The 5dσ level of ON¹⁴⁺ at R = 5 bohr

An electron in ℝ³ has H = −½Δ − 8/r_A − 7/r_B in atomic units, with A and B fixed 5 apart. In ξ = (r_A+r_B)/5 and η = (r_B−r_A)/5, 5dσ has axial angular momentum m = 0, 2 nodes in ξ and 2 nodes in η. We enclose the 5dσ eigenvalue E.

Bounds are rounded outwards (lower ones down, upper ones up). Gaps and percentages come from the printed numbers, unless stated otherwise.

At R = 0 the level is the 5d state of charge 15, at −9/2. 3sσ, 4pσ and 5dσ never cross, so at large R they end at −32/9 (n = 3 on A), −49/18 (n = 3 on B) and −2 (n = 4 on A), 5dσ with parabolic numbers n₁ = 2, n₂ = 1.

With E = −(2/25)p², 2r_Ar_B(H−E) splits into
X = −∂(ξ²−1)∂ + p²(ξ²−1) − 75ξ on ξ > 1 and Y = −∂(1−η²)∂ + p²(1−η²) − 5η on |η| < 1.
Let α be X's third eigenvalue, and β Y's third. Both grow with p, and they cancel at the p of 5dσ. So any p and λ with α ≥ λ ≥ −β prove E ≥ −(2/25)p², and the reverse inequalities prove the reverse.

For a lower bound take p = 6.4 and λ = −28, and put ν = 75/2p = 375/64 and x = 12.8(ξ−1). Expand in Laguerre functions, f = e^(−x/2) Σ cₖLₖ(x). X is the diagonal 25.6(k+1/2) − ν(ν−1) − 75, plus D†D with D = x d/dx + x/2 − 311/64. D†D is a sum of squares that link neighbouring k. Dropping the squares that reach k ≥ 4 can only lower X + 28. It leaves a diagonal tail ≥ 39.7 and this form, exact in the proof and rounded here:
−62.67c₀² − 37.07c₁² − 11.47c₂² + 14.13c₃² + (4.859c₀ + c₁)² + (3.859c₁ + 2c₂)² + (2.859c₂ + 3c₃)².
Gaussian elimination, here and below on the exact form, gives the pivots −39.1 (c₀), −20.6 (c₁), 3.60 (c₂), 2.68 (c₃). Each negative one counts an eigenvalue under λ, and with 2 negative pivots, α ≥ −28.

On series Σ (2l+1)uₗPₗ(η) of Legendre polynomials, Y − 28 has the form Σ [(2l+1)(l²+l−33)uₗ² + 5(l+1)(uₗ−uₗ₊₁)² + 40.96(l+1)(l+2)(uₗ−uₗ₊₂)²/(2l+3)]. Dropping the squares that reach l ≥ 8 leaves a tail ≥ 39 and this symmetric 8×8 band matrix:
l | diagonal | to l+1 | to l+2 | pivot
0 | −0.6933 | −5 | −27.31 | −0.693
1 | −28.85 | −10 | −49.15 | 7.21
2 | −12.48 | −15 | −70.22 | −3783
3 | 28.17 | −20 | −91.02 | 112
4 | 109.9 | −25 | −111.7 | 94.5
5 | 245.4 | −30 | −132.3 | 133
6 | 293.7 | −35 | – | 84.9
7 | 512.3 | – | – | 165
With 2 negative pivots, β ≥ 28 and E ≥ −(2/25)(6.4)² ≥ −3.28.

For an upper bound keep every square, but set the coefficients with k ≥ 4 or l ≥ 8 to zero, which can only raise α and β. At p = 6.3, λ = −28.5 and ν = 125/21, X + 28.5 gives
−63.38c₀² − 38.18c₁² − 12.98c₂² + 12.22c₃² + (4.952c₀ + c₁)² + (3.952c₁ + 2c₂)² + (2.952c₂ + 3c₃)² + (1.952c₃)²,
with pivots −38.9 (c₀), −20.9 (c₁), 2.72 (c₂), −3.76 (c₃), so α < −28.5. Y − 28.5 gives Σ [(2l+1)(l²+l−33.5)uₗ² + 5(l+1)(uₗ−uₗ₊₁)² + 39.69(l+1)(l+2)(uₗ−uₗ₊₂)²/(2l+3)]:
l | diagonal | to l+1 | to l+2 | pivot
0 | −2.04 | −5 | −26.46 | −2.04
1 | −31.87 | −10 | −47.63 | −19.6
2 | −18 | −15 | −68.04 | 479
3 | 20.33 | −20 | −88.2 | 90.1
4 | 99.79 | −25 | −108.2 | 71.4
5 | 232.9 | −30 | −128.2 | 87.0
6 | 431.9 | −35 | – | 77.0
7 | 708.8 | – | – | −137
With 3 negative pivots, β < 28.5 and E < −3.17.

Keeping N Laguerre and L Legendre terms, and tuning p, gives these bounds on E. The spreads are the distances between the two bounds on α, and on β, at the true p.
N | L | α spread | β spread | lower | upper | gap/(−E) | time
0 | 0 | – | – | −6.19 | none | – | 5 ms
4 | 4 | 0.4 | 21 | −4.23 | −2.90 | 42% | 8 ms
4 | 6 | 0.4 | 5 | −3.44 | −3.13 | 9.7% | 8 ms
4 | 8 | 0.4 | 0.7 | −3.248 | −3.193 | 1.7% | 7 ms
5 | 10 | 0.002 | 0.02 | −3.20284 | −3.20186 | 0.031% | 8 ms
5 | 12 | 0.002 | 0.0002 | −3.202035 | −3.201942 | 0.0029% | 8 ms
6 | 14 | 3×10⁻⁸ | 1×10⁻⁶ | −3.201966211 | −3.201966162 | 1.5×10⁻⁶% | 8 ms
The first row, with no squares, solves 10p + 37.5/p − 1406.25/p² = 74. With long cuts but one whole group of squares omitted, the bound is −4.99 without p²(1−η²) (56% too low), −3.73 without D†D (16% too low) and −3.295 without 5(1−η) (2.9% too low).

Uncertified, the eigenfunctions of X and Y for 5dσ have ⟨ξ⟩ = 1.439, ⟨ξ²⟩ = 2.198, ⟨η⟩ = 0.693 and ⟨η²⟩ = 0.531. So ⟨1/r_A⟩ = (2/5)(1.439 + 0.693)/(2.198 − 0.531) = 0.512, ⟨1/r_B⟩ = (2/5)(1.439 − 0.693)/(2.198 − 0.531) = 0.179. Their unrounded values give ⟨−½Δ⟩ = 2.14 and, by the virial theorem, dE/dR = 0.21.

Going through the components of 5d, cuts that reach a gap of 0.01% before rounding give:
level | ξ, η nodes | p | N | L | E
5dσ | 2, 2 | 6.3 | 5 | 11 | [−3.2022, −3.2019]
5dπ | 2, 1 | 5.8 | 5 | 9 | [−2.7328, −2.7326]
5dδ | 2, 0 | 5.4 | 6 | 8 | [−2.2933, −2.2931]
This proves 5dσ < 5dπ < 5dδ.